Zero-range trimers of two identical ¹³³Cs bosons and one ⁸⁷Sr atom

Two identical ¹³³Cs bosons and one ⁸⁷Sr atom are at rest in the continuum, with orbital angular momentum L = 0. Units are such that ħ²/2m = 87/133 and 1. The ¹³³Cs–⁸⁷Sr pairs alone have zero-range s-wave forces, which act only while the third particle's wave number q is below Λ = 1. The scattering length is a = −20, −100, −1000, ∞, 5000, 100 or 20. Enclose the trimers' energies E = −B.

Bounds and ranges are rounded outwards (lower ends down, upper ends up), with λ rounded up. Percentage excesses and successive ratios come from the printed bounds.

Counting levels. Below the dimer threshold, the number of levels under −B equals the number of eigenvalues above 1 of the Skorniakov–Ter-Martirosian kernel K(q, q′) on 0 < q < Λ (Birman–Schwinger). With k = ħ²/2m, a pair ij and its spectator l have kinetic energy κp² + νq², where κ = kᵢ + kⱼ and ν = kₗ + kᵢkⱼ/κ, and d(q) is the pair's inverse scattering amplitude. Passing a particle k from a pair κ to a pair κ′ contributes w/(π sin φ) times the Legendre function Q₀(z) = artanh(1/z), where sin φ = k/√(κκ′) and w counts the exchanges:
¹³³Cs–⁸⁷Sr has κ = 220/133 and ν ≈ 1.050, so d(q) = √(0.6345q² + 0.6045B) − 1/a;
w = 1 and sin φ ≈ 0.6045 give K ≈ 0.5265 Q₀[((220/133)q² + (220/133)q′² + B)/(2qq′)]/√(d(q) d(q′)).
These decimals are rounded, and everything is calculated from the unrounded κ, ν and sin φ.

Scale invariance. At B = 1/a = 0 and without the cut-off, K multiplies q^(is − 1/2) by 2w sinh(φs)/[s sin 2φ cosh(πs/2)]. At s = 0 and φ ≈ 0.64920 this becomes 2wφ/sin 2φ, which is at most λ = 1.349. It falls to 1 at s₀ ∈ [0.53570, 0.53571], so when every a is infinite there is an Efimov tower, with energy ratios tending to exp(2π/s₀) ≈ 1.241×10⁵. Since Q₀ is positive and falls as B grows, Schur's test rules out levels below −B if d(q) ≥ λq√(ν/κ) for all q < Λ. Take a = ∞. The worst q is Λ, so B ≤ κ(λΛ√(ν/κ) + 1/a)² − νΛ² ≤ 0.861.

Sharper tests. A trace of K² or K⁴ below 1 also excludes levels. For two-sided bounds, K is interpolated at n Gauss points on each of about 10 panels (more at shallower depths). Analyticity bounds the error in the Hilbert–Schmidt norm by a δ ∝ 3⁻ⁿ, and no eigenvalue moves by more. For the lowest level:
test | B ≥ | B ≤ | its excess over the best lower bound | time
Schur's test | – | 0.861 | 3.8×10⁵% | <0.01 s
tr K² < 1 | – | 0.00122 | 440% | 0.05 s
tr K⁴ < 1 | – | 0.000308 | 36% | 0.07 s
n = 7, δ ≈ 0.17 | – | 0.00620 | 2643% | 0.1 s
n = 10, δ ≈ 0.0062 | 0.00018 | 0.00027 | 19% | 0.1 s
n = 14, δ ≈ 7.6×10⁻⁵ | 0.0002255 | 0.0002266 | 0.24% | 0.1 s
n = 19, δ ≈ 3.1×10⁻⁷ | 0.000226059 | 0.000226066 | 0.0031% | 0.2 s
At that level K's largest eigenvalues in size are about 1.000, 0.506, 0.231, 0.105 and 0.049; all but the 1 are slack in the traces. As the depth below threshold shrinks, the three highest eigenvalues rise (uncertified; the trace runs over all, unrounded):
depth | first | second | third | tr K²
0.02 | 0.6648 | 0.1757 | 0.0459 | 0.4751
0.002 | 0.8732 | 0.3489 | 0.1293 | 0.9038
0.0002 | 1.006 | 0.5141 | 0.2367 | 1.347
2×10⁻⁵ | 1.092 | 0.6551 | 0.3507 | 1.792
2×10⁻⁶ | 1.150 | 0.7705 | 0.4610 | 2.238
2×10⁻⁸ | 1.221 | 0.9378 | 0.6524 | 3.129
2×10⁻¹⁰ | 1.260 | 1.046 | 0.8005 | 4.020

The spectrum, with n = 19 (14 for the last column) and up to five levels. Depths are measured from the threshold.
a | threshold B | depths of the levels | any other is shallower than
−20 | 0 | none found | 1×10⁻¹¹
−100 | 0 | none found | 1×10⁻¹¹
−1000 | 0 | [0.0001577, 0.0001578] | 1×10⁻¹¹
∞ | 0 | [0.00022605, 0.00022607]; [1.8214×10⁻⁹, 1.8217×10⁻⁹] | 1×10⁻¹¹
5000 | 6.617×10⁻⁸ | [0.0002405, 0.0002406]; [7.290×10⁻⁸, 7.291×10⁻⁸] | 1×10⁻¹¹
100 | 0.0001654 | [0.001097, 0.001098] | 2×10⁻⁸
20 | 0.004135 | [0.005923, 0.005924] | 4×10⁻⁷
At a = ∞ successive ratios lie in [1.240×10⁵, 1.242×10⁵], against the limit of about 1.241×10⁵. At a = −1000 the trimer is Borromean, as no pair binds.